Pairing of 40 active electrons in Hückel levels of a truncated icosahedron: quasi-spin bounds

Above a frozen core, the model keeps five levels (g_g+h_g, h_u, t_1u, t_1g, h_g) at ε = 0, 0.38, 1.14, 1.38, 2.3 (in model units), with room for Ω = 9, 5, 3, 3, 5 time-reversed pairs. All 40 electrons are paired (seniority 0). With p_j pairs in level j, and S₊ = Σ S_j₊ creating a pair in any state,
H = 0.76 p₂ + 2.28 p₃ + 2.76 p₄ + 4.6 p₅ − G S₊S₋, G = 0.5.
Bound the lowest energy E in this sector.

Bounds are rounded outwards (lower ones down, upper ones up), and the terms that go into them to the safe side. Gaps come from the printed numbers, unless stated otherwise.

The levels are quasi-spins 9/2, 5/2, 3/2, 3/2, 5/2, with S_j₊S_j₋ = p_j(Ω_j − p_j + 1). The Fermi sea p = (9, 5, 3, 3, 0) gives E ≤ 18.92 − 0.5·(9·1 + 5·1 + 3·1 + 3·1) = 8.92. The total quasi-spin is ≤ 25/2, so its Casimir gives S₊S₋ ≤ 20·6 = 120 and E ≥ 18.92 − 0.5·120 = −41.08. The state φ that attains 120 fills each level to 4/5, and has energy (4/5)·41.92 − 60 ≤ −26.4.

Cauchy–Schwarz. Here the hole ordering S₊S₋ = S₋S₊ + 15 does better. With weights w = 0.29, 0.2, 0.15, 0.16, 0.2 of sum 1, S₋S₊ ≤ Σ S_j₋S_j₊/w_j, so H ≥ Σ f_j(p_j) − 7.5 with convex f_j:
f₁ = −(0.5/0.29)(p + 1)(9 − p), increments −12.1, −8.6, −5.2, −1.7, …, 15.5
f₂ = 0.76 p − (0.5/0.2)(p + 1)(5 − p), increments −6.7, −1.7, 3.3, 8.3, 13.3
f₃ = 2.28 p − (0.5/0.15)(p + 1)(3 − p), increments −1.1, 5.6, 12.3
f₄ = 2.76 p − (0.5/0.16)(p + 1)(3 − p), increments −0.4, 5.9, 12.1
f₅ = 4.6 p − (0.5/0.2)(p + 1)(5 − p), increments −2.9, 2.1, 7.1, 12.1, 17.1
The 20 smallest increments end at 12.1 (next: 12.1) and give p = (8, 4, 2, 2, 4), so E ≥ −15.52 − 9.46 − 5.44 − 3.86 + 5.9 − 7.5 ≥ −35.9.

Schur complement. The state φ draws 20 of 25 places without replacement, so its energy variance is (20·5/24)·[147.136/25 − (41.92/25)²] ≤ 12.81. Orthogonal to φ the quasi-spin is ≤ 23/2, so S₊S₋ ≤ 19·5 and H ≥ 18.92 − 0.5·95 = −28.58. With φ's energy rounded down, the lower root of (−26.47 − E)(−28.58 − E) = 12.81 gives E ≥ −31.26.

Two-level pieces. Write H as a sum of four pieces, each with one step of the spectrum and a share of G, so that E is at least the sum of their minima. With q pairs above level k, a piece is tridiagonal in q, for two quasi-spins that Perron–Frobenius makes maximal.
k | piece | quasi-spins | q | lowest ≥
1 | 0.76 q − 0.075 S₊S₋ | 9/2, 8 | 11 to 16 | 0.457
2 | 1.52 q − 0.175 S₊S₋ | 7, 11/2 | 6 to 11 | −8.175
3 | 0.48 q − 0.055 S₊S₋ | 17/2, 4 | 3 to 8 | −3.692
4 | 1.84 q − 0.195 S₊S₋ | 10, 5/2 | 0 to 5 | −16.572
Piece 1 has diagonal (2.735, 3.42, 4.405, 5.69, 7.275, 9.16) and off-diagonal −0.075·(√540, √832, √882, √720, 20). Shifted by −0.457, its pivots are 2.28, 1.63, 1.08, 0.623, 0.314, 1.5 > 0.
Piece 2 has diagonal (0.37, −0.035, 0.26, 1.255, 2.95, 5.345) and off-diagonal −0.175·(√490, √832, √972, √880, √550). Shifted by 8.175, its pivots are 8.55, 6.38, 4.44, 2.73, 1.26, 0.12 > 0.
Piece 3 has diagonal (−0.485, −0.94, −1.175, −1.19, −0.985, −0.56) and off-diagonal −0.055·(√340, √640, √810, 28, √520). Shifted by 3.692, its pivots are 3.21, 2.43, 1.72, 1.08, 0.507, 0.030 > 0.
Summing all four, E ≥ −27.982.

Barta. No off-diagonal element of H is positive, so E is at least the least local energy Hψ/ψ of any ψ > 0. With the amplitude Π x_j^p_j on each placement of the 20 pairs, Hψ/ψ = Σ 2ε_j p_j − G[20 + (Σ p_j/x_j)(Σ (Ω_j − p_j) x_j)]. For x = 1, 0.947, 0.842, 0.809, 0.681, the five lowest of the 116 fillings p and the highest are
(4, 5, 3, 3, 5): 41.92 − 0.5·(20 + 23.8933·5) ≥ −27.814
(9, 5, 1, 0, 5): 29.08 − 0.5·(20 + 22.8097·4.111) ≥ −27.806
(9, 5, 0, 1, 5): 29.56 − 0.5·(20 + 22.8581·4.144) ≥ −27.802
(5, 4, 3, 3, 5): 41.16 − 0.5·(20 + 23.8373·4.947) ≥ −27.802
(6, 3, 3, 3, 5): 40.4 − 0.5·(20 + 23.7813·4.894) ≥ −27.793
(7, 5, 3, 3, 2): 28.12 − 0.5·(20 + 22.488·4.043) ≥ −27.340
So E ≥ −27.814.

The projected BCS state (S₁₊ + 0.94 S₂₊ + 0.84 S₃₊ + 0.8 S₄₊ + 0.68 S₅₊)²⁰|0⟩/20! has a squared norm of about 264, the t²⁰ coefficient of (1 + t)⁹ (1 + 0.8836 t)⁵ (1 + 0.7056 t)³ (1 + 0.64 t)³ (1 + 0.4624 t)⁵. It has ⟨p⟩ ≈ 7.61, 4.14, 2.38, 2.32, 3.55 and, from unrounded values, Σ 2ε_j⟨p_j⟩ ≤ 31.3051 and ⟨S₊S₋⟩ ≥ 117.692, so E ≤ 31.3051 − 0.5·117.692 ≤ −27.540. Barta's least and greatest local energies Hψ/ψ for a converged ψ > 0 (116 components, 20 ms) give −27.542 ≤ E ≤ −27.541, with ⟨p⟩ ≈ 7.60, 4.14, 2.37, 2.33, 3.56. That upper bound is a gain of 36.461 on the sea, of which this projected state misses 0.0027%.

The column G = 0.5 gives the gap from each lower bound above to −27.541, as a share of that gain. The other two use their own gains, and retuned, unrounded bounds.
method | G = 0.125 | G = 0.5 | G = 2 | time
Casimir | 397% | 37% | 7.7% | <1 ms
Cauchy–Schwarz | 46% | 23% | 18% | 50 ms
Schur | 313% | 10% | 0.053% | <1 ms
two-level pieces | 50% | 1.2% | 0.057% | 50 ms
Barta | 41% | 0.75% | 0.029% | 70 ms